Chiral 4-state clock chain, with J₁, J₂, J₃ and D₃

An infinite chain has angles φ that are multiples of 90°. The energy is the sum over i of w = J₁·cos(φᵢ − φᵢ₋₁) + J₂·cos(φᵢ − φᵢ₋₂) + J₃·cos(φᵢ − φᵢ₋₃) + D₃·cos(φᵢ − φᵢ₋₃ − 90°). Bound the least energy per site, E₀, over all sequences, for (J₁, J₂, J₃, D₃) = (3, −4, −2, −2), (2, 1, 6, 8) and (4, −2, 1, −4).

Only the turns φᵢ − φᵢ₋₁ matter. Write each as a digit, in units of 90°. A sequence is a walk v → v′ on 16 states, the last two symbols, and w(x) is the cost of appending x. For any function u, u(v′) − u(v) telescopes, so E₀ ≥ min [w + u(v′) − u(v)] over all steps. Any cycle's mean cost is an upper bound, and the best u reaches the minimum mean cycle.

For (3, −4, −2, −2), no step is cheaper than appending 2 to 02, so E₀ ≥ −3 − 4 − 2 = −9. Let fₖ(v) = min [w + fₖ₋₁(v′)], with f₀ = 0, be the least cost of k steps from v.

v | w(0) | w(1) | w(2) | w(3) | f₁ | f₂ | f₃ | f₄
00 | −3 | −2 | 3 | 2 | −3 | −8 | −14 | −17
01 | 1 | 6 | −1 | −6 | −6 | −12 | −15 | −22
02 | 9 | 2 | −9 | −2 | −9 | −14 | −19 | −25
03 | 5 | −6 | −5 | 6 | −6 | −10 | −16 | −21
10 | −3 | 2 | 3 | −2 | −3 | −8 | −12 | −18
11 | 5 | 6 | −5 | −6 | −6 | −14 | −19 | −24
12 | 9 | −2 | −9 | 2 | −9 | −14 | −19 | −25
13 | 1 | −6 | −1 | 6 | −6 | −8 | −16 | −21
20 | 1 | 2 | −1 | −2 | −2 | −10 | −15 | −20
21 | 5 | 2 | −5 | −2 | −5 | −14 | −19 | −24
22 | 5 | −2 | −5 | 2 | −5 | −10 | −16 | −21
23 | 1 | −2 | −1 | 2 | −2 | −6 | −12 | −17
30 | 1 | −2 | −1 | 2 | −2 | −10 | −15 | −20
31 | 1 | 2 | −1 | −2 | −2 | −10 | −15 | −20
32 | 5 | 2 | −5 | −2 | −5 | −10 | −15 | −21
33 | 5 | −2 | −5 | 2 | −5 | −10 | −15 | −20

Cutting the walk into free pieces of k steps gives E₀ ≥ min fₖ/k = −9, −7, −19/3, −25/4. Karp's algorithm finds the cycle (122), which gives E₀ ≤ −16/3, leaving gaps of 32%, 15%, 8.8%, 8.1%. Gaps are relative to the full range of the energy per site, from the minimum to the maximum mean cycle, 34/3. Take u = min [fₖ + (16/3)k] over k = 0 to 4. Then no excess Δ = w + u(v′) − u(v) + 16/3 is negative:

v | u | Δ(0) | Δ(1) | Δ(2) | Δ(3)
00 | 0 | 7/3 | 2 | 14/3 | 20/3
01 | −4/3 | 23/3 | 28/3 | 2 | 0
02 | −11/3 | 18 | 23/3 | 0 | 7
03 | −2/3 | 11 | 0 | 1 | 12
10 | 0 | 7/3 | 6 | 14/3 | 8/3
11 | −10/3 | 41/3 | 34/3 | 0 | 2
12 | −11/3 | 18 | 11/3 | 0 | 11
13 | −2/3 | 7 | 0 | 5 | 12
20 | 0 | 19/3 | 6 | 2/3 | 8/3
21 | −10/3 | 41/3 | 22/3 | 0 | 6
22 | 0 | 31/3 | 0 | 1/3 | 22/3
23 | 0 | 19/3 | 10/3 | 13/3 | 22/3
30 | 0 | 19/3 | 2 | 2/3 | 20/3
31 | 0 | 19/3 | 4 | 2/3 | 8/3
32 | 0 | 31/3 | 4 | 1/3 | 10/3
33 | 0 | 31/3 | 10/3 | 1/3 | 22/3

Δ vanishes along 22 → 21 → 12 → 22, which repeats (122), so E₀ = (J₂ + 3D₃ − 2J₁)/3 = −16/3. No other cycle ties. A cheapest fault, …(122) 2 (122)…, pays 1/3 on 22 → 22. Now vary J₂ alone. As E₀ is concave, certificates at the crossings and limits (not shown) prove the whole table.

a ground state | E₀ | range
(2) | J₂ − 1 | J₂ ≤ −9/2
(122) | (J₂ − 12)/3 | −9/2 ≤ J₂ ≤ 3/2
(3) | −2 − J₂ | J₂ ≥ 3/2

For (2, 1, 6, 8), no step is cheaper than appending 2 to 10, so E₀ ≥ −2 − 1 − 8 = −11.

v | w(0) | w(1) | w(2) | w(3) | f₁ | f₂ | f₃ | f₄
00 | 9 | 8 | −9 | −8 | −9 | −17 | −23 | −34
01 | 10 | −7 | −10 | 7 | −10 | −17 | −26 | −35
02 | −5 | −8 | 5 | 8 | −8 | −14 | −25 | −33
03 | −6 | 7 | 6 | −7 | −7 | −14 | −22 | −30
10 | 11 | −6 | −11 | 6 | −11 | −19 | −25 | −36
11 | −4 | −9 | 4 | 9 | −9 | −18 | −27 | −36
12 | −7 | 6 | 7 | −6 | −7 | −16 | −25 | −33
13 | 8 | 9 | −8 | −9 | −9 | −17 | −25 | −35
20 | −3 | −8 | 3 | 8 | −8 | −18 | −25 | −34
21 | −6 | 5 | 6 | −5 | −6 | −17 | −25 | −31
22 | 7 | 8 | −7 | −8 | −8 | −18 | −27 | −35
23 | 10 | −5 | −10 | 5 | −10 | −19 | −27 | −37
30 | −5 | 6 | 5 | −6 | −6 | −14 | −22 | −28
31 | 8 | 7 | −8 | −7 | −8 | −16 | −24 | −33
32 | 9 | −6 | −9 | 6 | −9 | −17 | −27 | −36
33 | −4 | −7 | 4 | 7 | −7 | −15 | −23 | −31

So E₀ ≥ min fₖ/k = −11, −19/2, −9, −37/4. Karp's algorithm finds the cycle (1), which gives E₀ ≤ −9, leaving gaps of 11%, 2.7%, 0, 1.3%. Gaps are relative to the full range, 56/3. Take u = min [fₖ + 9k] over k = 0 to 4. Then no excess Δ = w + u(v′) − u(v) + 9 is negative:

v | u | Δ(0) | Δ(1) | Δ(2) | Δ(3)
00 | 0 | 18 | 16 | 0 | 1
01 | −1 | 18 | 3 | 0 | 17
02 | 0 | 4 | 1 | 14 | 16
03 | 0 | 3 | 16 | 15 | 2
10 | −2 | 22 | 4 | 0 | 17
11 | 0 | 3 | 0 | 13 | 18
12 | 0 | 2 | 15 | 16 | 2
13 | 0 | 17 | 18 | 1 | 0
20 | 0 | 6 | 0 | 12 | 17
21 | 0 | 1 | 14 | 15 | 4
22 | 0 | 16 | 17 | 2 | 0
23 | −1 | 20 | 5 | 0 | 15
30 | 0 | 4 | 14 | 14 | 3
31 | 0 | 15 | 16 | 1 | 2
32 | 0 | 18 | 3 | 0 | 14
33 | 0 | 5 | 2 | 13 | 16

Δ vanishes along 11 → 11, which repeats (1), so E₀ = −J₂ − D₃ = −9. The only other such cycle, (223), shares no state with it, so there is no residual entropy. Now vary J₂ alone.

a ground state | E₀ | range
(2) | J₂ − 8 | J₂ ≤ −2
(223) | (J₂ − 28)/3 | −2 ≤ J₂ ≤ 1
(1) | −8 − J₂ | J₂ ≥ 1

For (4, −2, 1, −4), no step is cheaper than appending 2 to 12, so E₀ ≥ −4 − 2 − 4 = −10.

v | w(0) | w(1) | w(2) | w(3) | f₁ | f₂ | f₃ | f₄
00 | 3 | −4 | −3 | 4 | −4 | −8 | −15 | −22
01 | 0 | 1 | 0 | −1 | −1 | −10 | −17 | −24
02 | 5 | 4 | −5 | −4 | −5 | −12 | −19 | −27
03 | 8 | −1 | −8 | 1 | −8 | −10 | −17 | −27
10 | −2 | −1 | 2 | 1 | −2 | −7 | −11 | −18
11 | 3 | 6 | −3 | −6 | −6 | −13 | −20 | −27
12 | 10 | 1 | −10 | −1 | −10 | −17 | −24 | −32
13 | 5 | −6 | −5 | 6 | −6 | −11 | −21 | −28
20 | 1 | 4 | −1 | −4 | −4 | −12 | −14 | −21
21 | 8 | 3 | −8 | −3 | −8 | −18 | −25 | −32
22 | 7 | −4 | −7 | 4 | −7 | −14 | −22 | −29
23 | 0 | −3 | 0 | 3 | −3 | −8 | −18 | −25
30 | 6 | 1 | −6 | −1 | −6 | −11 | −18 | −25
31 | 5 | −2 | −5 | 2 | −5 | −15 | −22 | −29
32 | 2 | −1 | −2 | 1 | −2 | −9 | −19 | −26
33 | 3 | 2 | −3 | −2 | −3 | −5 | −13 | −22

So E₀ ≥ min fₖ/k = −10, −9, −25/3, −8. Karp's algorithm finds the cycle (122), which gives E₀ ≤ −22/3, leaving gaps of 20%, 13%, 7.5%, 5.0%. Gaps are relative to the full range, 40/3. Take u = min [fₖ + (22/3)k] over k = 0 to 4. Then no excess Δ = w + u(v′) − u(v) + 22/3 is negative:

v | u | Δ(0) | Δ(1) | Δ(2) | Δ(3)
00 | 0 | 31/3 | 10/3 | 13/3 | 32/3
01 | 0 | 22/3 | 25/3 | 14/3 | 19/3
02 | 0 | 37/3 | 8 | 7/3 | 10/3
03 | −2/3 | 16 | 20/3 | 0 | 9
10 | 0 | 16/3 | 19/3 | 28/3 | 23/3
11 | 0 | 31/3 | 40/3 | 5/3 | 4/3
12 | −8/3 | 20 | 23/3 | 0 | 9
13 | 0 | 37/3 | 1 | 7/3 | 40/3
20 | 0 | 25/3 | 34/3 | 19/3 | 8/3
21 | −10/3 | 56/3 | 41/3 | 0 | 23/3
22 | 0 | 43/3 | 0 | 1/3 | 34/3
23 | 0 | 22/3 | 4 | 22/3 | 31/3
30 | 0 | 40/3 | 25/3 | 4/3 | 17/3
31 | −1/3 | 38/3 | 17/3 | 0 | 29/3
32 | 0 | 28/3 | 3 | 16/3 | 25/3
33 | 0 | 31/3 | 9 | 13/3 | 16/3

Δ vanishes along 22 → 21 → 12 → 22, which repeats (122), so E₀ = (J₂ + 3D₃ − 2J₁)/3 = −22/3. No other cycle ties. A cheapest fault, …(122) 2 (122)…, pays 1/3 on 22 → 22. Now vary J₂ alone.

a ground state | E₀ | range
(2) | J₂ − 5 | J₂ ≤ −5/2
(122) | (J₂ − 20)/3 | −5/2 ≤ J₂ ≤ 2
(3) | −4 − J₂ | J₂ ≥ 2